Keeping one direction of a positive remainder for a quartic-plus-sextic potential on the line

(a) A particle on the line has H = −d²/dx² + V with V = x⁶/4 − x⁴/2 (ħ²/2m = 1). E₀ is its lowest energy. Compare V with a solvable potential, then improve that bound by the Cauchy–Schwarz inequality.
(b) As in (a), with V = 2x⁶ − x⁴/2.
(c) As in (a), with V = 4x⁶ − x⁴/2.

Bounds are rounded outwards (lower ones down, upper ones up). Percentages come from the rounded numbers as printed.

(a) The ground state has no node, so work among even states. By symmetry all formulas are written for x > 0.

With the harmonic potential V₀ = 9x²/4, H₀ has levels eₙ = (3/2)(4n + 1). It has φ = e^(−3x²/4) at energy e₀ = 3/2 and a gap Δ = 6 above it. The remainder P = V − V₀ + 39/8 is nonnegative,
  V − V₀ + 39/8 = x⁶/4 − x⁴/2 − 9x²/4 + 39/8 = (x² − 5/2)²(x²/4 + 23/32) + (1/32)(x² − 7/2)² ≥ 0
and dropping it gives E₀ ≥ 3/2 − 39/8 = −27/8.

Keep instead P ≥ |Pφ⟩⟨Pφ|/⟨P⟩ and H₀ ≥ e₀ + Δ(1 − |φ⟩⟨φ|). Their sum exceeds e₀ by at least the lower eigenvalue δ of a 2 × 2 matrix on the span of φ and Pφ, with trace Δ + ⟨P²⟩/⟨P⟩ and determinant Δ⟨P⟩. Averaging over the normalized φ², ⟨xⁿ⁺²⟩/⟨xⁿ⟩ = (n + 1)/3, so ⟨x²⟩ = 1/3, ⟨x⁴⟩ = 1/3, ⟨x⁶⟩ = 5/9, ⟨x⁸⟩ = 35/27, ⟨x¹⁰⟩ = 35/9 and ⟨x¹²⟩ = 385/27. Then
  ⟨P⟩ = ⟨x⁶/4 − x⁴/2 − 9x²/4 + 39/8⟩ = 5/36 − 1/6 − 3/4 + 39/8 = 295/72
  ⟨P²⟩ = ⟨x¹²/16 − x¹⁰/4 − 7x⁸/8 + 75x⁶/16 + 3x⁴/16 − 351x²/16 + 1521/64⟩ = 385/432 − 35/36 − 245/216 + 125/48 + 1/16 − 117/16 + 1521/64 = 10313/576
  trace = 6 + (10313/576)/(295/72) = 24473/2360 and determinant = 295/12
so E₀ ≥ −27/8 + δ = −27/8 + 24473/4720 − √((24473/4720)² − 295/12) > 0.293. From above, φ itself gives E₀ ≤ −27/8 + 295/72 = 13/18 < 0.723.

Take ψ = (1 + x²)φ with φ = e^(−x²), so that ψ′/φ = −2x³. Averaging over the normalized φ², ⟨xⁿ⁺²⟩/⟨xⁿ⟩ = (n + 1)/4, so ⟨x²⟩ = 1/4, ⟨x⁴⟩ = 3/16, ⟨x⁶⟩ = 15/64 and ⟨x¹⁰⟩ = 945/1024. Then
  norm = ⟨x⁴ + 2x² + 1⟩ = 3/16 + 1/2 + 1 = 27/16
  kinetic = ⟨4x⁶⟩ = 15/16
  potential = ⟨x¹⁰/4 − 3x⁶/4 − x⁴/2⟩ = 945/4096 − 45/256 − 3/32 = −159/4096
and E₀ ≤ (15/16 − 159/4096)/(27/16) = 409/768 < 0.533.

So 0.293 ≤ E₀ ≤ 0.533, a gap of 31% of the zero-point energy (0.785). Numerically (uncertified) E₀ ≈ 0.4889. On the same scale the lower bounds −3.375 and 0.293 miss it by 492% and 25%, and the upper bounds 0.723 and 0.533 by 30% and 5.6%. The projection recovers 95% of what dropping P lost.

(b) With the harmonic potential V₀ = 9x², H₀ has levels eₙ = 3(4n + 1). It has φ = e^(−3x²/2) at energy e₀ = 3 and a gap Δ = 12 above it. The remainder P = V − V₀ + 49/6 is nonnegative,
  V − V₀ + 49/6 = 2x⁶ − x⁴/2 − 9x² + 49/6 = (x² − 4/3)²(2x² + 10/3) + (3/2)(x² − 11/9)² ≥ 0
and dropping it gives E₀ ≥ 3 − 49/6 = −31/6.

Averaging over the normalized φ², ⟨xⁿ⁺²⟩/⟨xⁿ⟩ = (n + 1)/6, so ⟨x²⟩ = 1/6, ⟨x⁴⟩ = 1/12, ⟨x⁶⟩ = 5/72, ⟨x⁸⟩ = 35/432, ⟨x¹⁰⟩ = 35/288 and ⟨x¹²⟩ = 385/1728. Then
  ⟨P⟩ = ⟨2x⁶ − x⁴/2 − 9x² + 49/6⟩ = 5/36 − 1/24 − 3/2 + 49/6 = 487/72
  ⟨P²⟩ = ⟨4x¹² − 2x¹⁰ − 143x⁸/4 + 125x⁶/3 + 437x⁴/6 − 147x² + 2401/36⟩ = 385/432 − 35/144 − 5005/1728 + 625/216 + 437/72 − 49/2 + 2401/36 = 84515/1728
  trace = 12 + (84515/1728)/(487/72) = 224771/11688 and determinant = 487/6
so E₀ ≥ −31/6 + δ = −31/6 + 224771/23376 − √((224771/23376)² − 487/6) > 1.088. From above, φ itself gives E₀ ≤ −31/6 + 487/72 = 115/72 < 1.598.

Take ψ = (1 + x²)φ with φ = e^(−3x²/2), so that ψ′/φ = −3x³ − x. With the same moments,
  norm = ⟨x⁴ + 2x² + 1⟩ = 1/12 + 1/3 + 1 = 17/12
  kinetic = ⟨9x⁶ + 6x⁴ + x²⟩ = 5/8 + 1/2 + 1/6 = 31/24
  potential = ⟨2x¹⁰ + 7x⁸/2 + x⁶ − x⁴/2⟩ = 35/144 + 245/864 + 5/72 − 1/24 = 479/864
and E₀ ≤ (31/24 + 479/864)/(17/12) = 1595/1224 < 1.304.

So 1.088 ≤ E₀ ≤ 1.304, a gap of 17% of the zero-point energy (1.28). Numerically (uncertified) E₀ ≈ 1.2710. On the same scale the lower bounds −5.167 and 1.088 miss it by 503% and 14%, and the upper bounds 1.598 and 1.304 by 26% and 2.6%. The projection recovers 97% of what dropping P lost.

(c) With the harmonic potential V₀ = 9x², H₀ has levels eₙ = 3(4n + 1). It has φ = e^(−3x²/2) at energy e₀ = 3 and a gap Δ = 12 above it. The remainder P = V − V₀ + 17/3 is nonnegative,
  V − V₀ + 17/3 = 4x⁶ − x⁴/2 − 9x² + 17/3 = (x² − 1)²(4x² + 3/2) + 6(x² − 5/6)² ≥ 0
and dropping it gives E₀ ≥ 3 − 17/3 = −8/3.

Averaging over the normalized φ², ⟨xⁿ⁺²⟩/⟨xⁿ⟩ = (n + 1)/6, so ⟨x²⟩ = 1/6, ⟨x⁴⟩ = 1/12, ⟨x⁶⟩ = 5/72, ⟨x⁸⟩ = 35/432, ⟨x¹⁰⟩ = 35/288 and ⟨x¹²⟩ = 385/1728. Then
  ⟨P⟩ = ⟨4x⁶ − x⁴/2 − 9x² + 17/3⟩ = 5/18 − 1/24 − 3/2 + 17/3 = 317/72
  ⟨P²⟩ = ⟨16x¹² − 4x¹⁰ − 287x⁸/4 + 163x⁶/3 + 226x⁴/3 − 102x² + 289/9⟩ = 385/108 − 35/72 − 10045/1728 + 815/216 + 113/18 − 17 + 289/9 = 38755/1728
  trace = 12 + (38755/1728)/(317/72) = 130051/7608 and determinant = 317/6
so E₀ ≥ −8/3 + δ = −8/3 + 130051/15216 − √((130051/15216)² − 317/6) > 1.383. From above, φ itself gives E₀ ≤ −8/3 + 317/72 = 125/72 < 1.737.

Take ψ = (1 + 2x²)φ with φ = e^(−9x²/4), so that ψ′/φ = −9x³ − x/2. Averaging over the normalized φ², ⟨xⁿ⁺²⟩/⟨xⁿ⟩ = (n + 1)/9, so ⟨x²⟩ = 1/9, ⟨x⁴⟩ = 1/27, ⟨x⁶⟩ = 5/243, ⟨x⁸⟩ = 35/2187 and ⟨x¹⁰⟩ = 35/2187. Then
  norm = ⟨4x⁴ + 4x² + 1⟩ = 4/27 + 4/9 + 1 = 43/27
  kinetic = ⟨81x⁶ + 9x⁴ + x²/4⟩ = 5/3 + 1/3 + 1/36 = 73/36
  potential = ⟨16x¹⁰ + 14x⁸ + 2x⁶ − x⁴/2⟩ = 560/2187 + 490/2187 + 10/243 − 1/54 = 733/1458
and E₀ ≤ (73/36 + 733/1458)/(43/27) = 7379/4644 < 1.589.

So 1.383 ≤ E₀ ≤ 1.589, a gap of 13% of the zero-point energy (1.56). Numerically (uncertified) E₀ ≈ 1.5563. On the same scale the lower bounds −2.667 and 1.383 miss it by 271% and 11%, and the upper bounds 1.737 and 1.589 by 12% and 2.1%. The projection recovers 96% of what dropping P lost.